Casimir bounds for Fe₉ as a wheel of 8 with spokes to alternate sites

All 9 sites are Fe³⁺ (s = 5/2). H = Σ J Sᵢ·Sⱼ over 12 bonds (model values, cm⁻¹):
J = 10 on 1–2, 1–8, 1–9, 2–3, 3–4, 3–9, 4–5, 5–6, 5–9, 6–7, 7–8, 7–9
Bound E₀, the lowest of its 1.0×10⁷ energies, by splitting H into solvable pieces.

Bounds, including those in the coupled state's steps, are rounded outwards (lower ones down, upper ones up). Gaps, the slack and its shares come from the printed numbers.

If H is a sum of pieces, E₀ is at least the sum of their lowest eigenvalues. S(A) sums the spins on the sites A, so S(A)² = Σ s(s+1) + 2Σ Sᵢ·Sⱼ. Two such spins of sizes a and b, coupled to c (written a ⊗ b → c), have S(A)·S(B) = [c(c+1) − a(a+1) − b(b+1)]/2. Images are under the 8 symmetries generated by (2 8)(3 7)(4 6) and (1 3)(4 8)(5 7).

Minimizing each bond, E₀ ≥ −12×10×(5/2)×(5/2 + 1) = −1050. That would need S₉·S(1,3,5,7) = −4×8.75 = −35, below its minimum −27.5.

A star is a site with some of its neighbours. A linear program shares the couplings among stars:
  10 S₁·S(2,8,9) ≥ −10×(5/2)×(15/2 + 1) = −212.5; likewise S₃·S(2,4,9), S₅·S(4,6,9) and S₇·S(6,8,9)
So E₀ ≥ −4×212.5 = −850. Bicliques such as S(1,3)·S(2,9) gain nothing.

Any state's mean energy bounds E₀ from above. A collinear state with 2, 4, 6, 8, 9 down satisfies every bond and gives −12×62.5 = −750. In a coupled state Sᵢ acts as gᵢS(A) (projection theorem), with g = 1 at first. Joining A to B adds the energy K times the product S(A)·S(B), where K = Σ J gᵢgⱼ over the bonds between them:
  Align S(2,4,9) to 15/2: g = 1/3.
  Align S(5,7) to 5: g = 1/2.
  S(2,4,9) with S₃, 15/2 ⊗ 5/2 → 5: product (30 − 63.75 − 8.75)/2 = −21.25, K = 3×10×(1/3) = 10, energy −212.5; g scales by (63.75 − 21.25)/30 = 17/12 and −5/12.
  S(2,3,4,9) with S₈, 5 ⊗ 5/2 → 15/2: product (63.75 − 30 − 8.75)/2 = 12.5, K = 0, energy 0; g scales by (30 + 12.5)/63.75 = 2/3 and 1/3.
  S₁ with S(2,3,4,8,9), 5/2 ⊗ 15/2 → 5: product (30 − 8.75 − 63.75)/2 = −21.25, K = 2×10×(17/54) + 10×(1/3) = 260/27, energy −5525/27; g scales by (8.75 − 21.25)/30 = −5/12 and 17/12.
  S(1,2,3,4,8,9) with S₆, 5 ⊗ 5/2 → 15/2: product (63.75 − 30 − 8.75)/2 = 12.5, K = 0, energy 0; g scales by (30 + 12.5)/63.75 = 2/3 and 1/3.
  S(1,2,3,4,6,8,9) with S(5,7), 15/2 ⊗ 5 → 5/2: product (8.75 − 63.75 − 30)/2 = −42.5, K = 3×10×(289/972)×(1/2) + 2×10×(1/3)×(1/2) + 10×(17/54)×(1/2) = 3035/324, energy < −398.109.
So E₀ ≤ −212.5 − 5525/27 − 398.109 < −815.23, with S = 5/2.

method | certified E₀ | relative gap to −834.02
12 bonds | ≥ −1050.00 | 26%
+ 31 stars | ≥ −850.00 | 1.9%
+ 4 bicliques | ≥ −850.00 | 1.9%
+ mixtures of S(A)², S(B)², S(A)·S(B) (<0.1 s) | ≥ −850.00 | 1.9%
SDP, ⟨O†O⟩ ≥ 0 for O linear in the spins (8 moments, <0.1 s) | ≥ −1050.01 | 26%
SDP, O quadratic (113 moments, <0.1 s) | ≥ −834.96 | 0.11%
collinear | ≤ −750.00 | 10%
coupled | ≤ −815.23 | 2.3%
matrix-product state (80 multiplets kept, S = 5/2, 1 s) | ≤ −834.02 | 0

Uncertified ⟨Sᵢ·Sⱼ⟩, averaged over images, in the matrix-product state (coupled state in brackets): −7.08 (−6.89) on 1–2, −6.69 (−6.60) on 1–9. The last split's slack, −834.02 + 850 = 15.98, divides among its pieces by how far their means in that state (from unrounded correlations) exceed their minima:
piece | mean | minimum | share with images
10 S₁·S(2,8,9) | −208.5 | −212.5 | 100%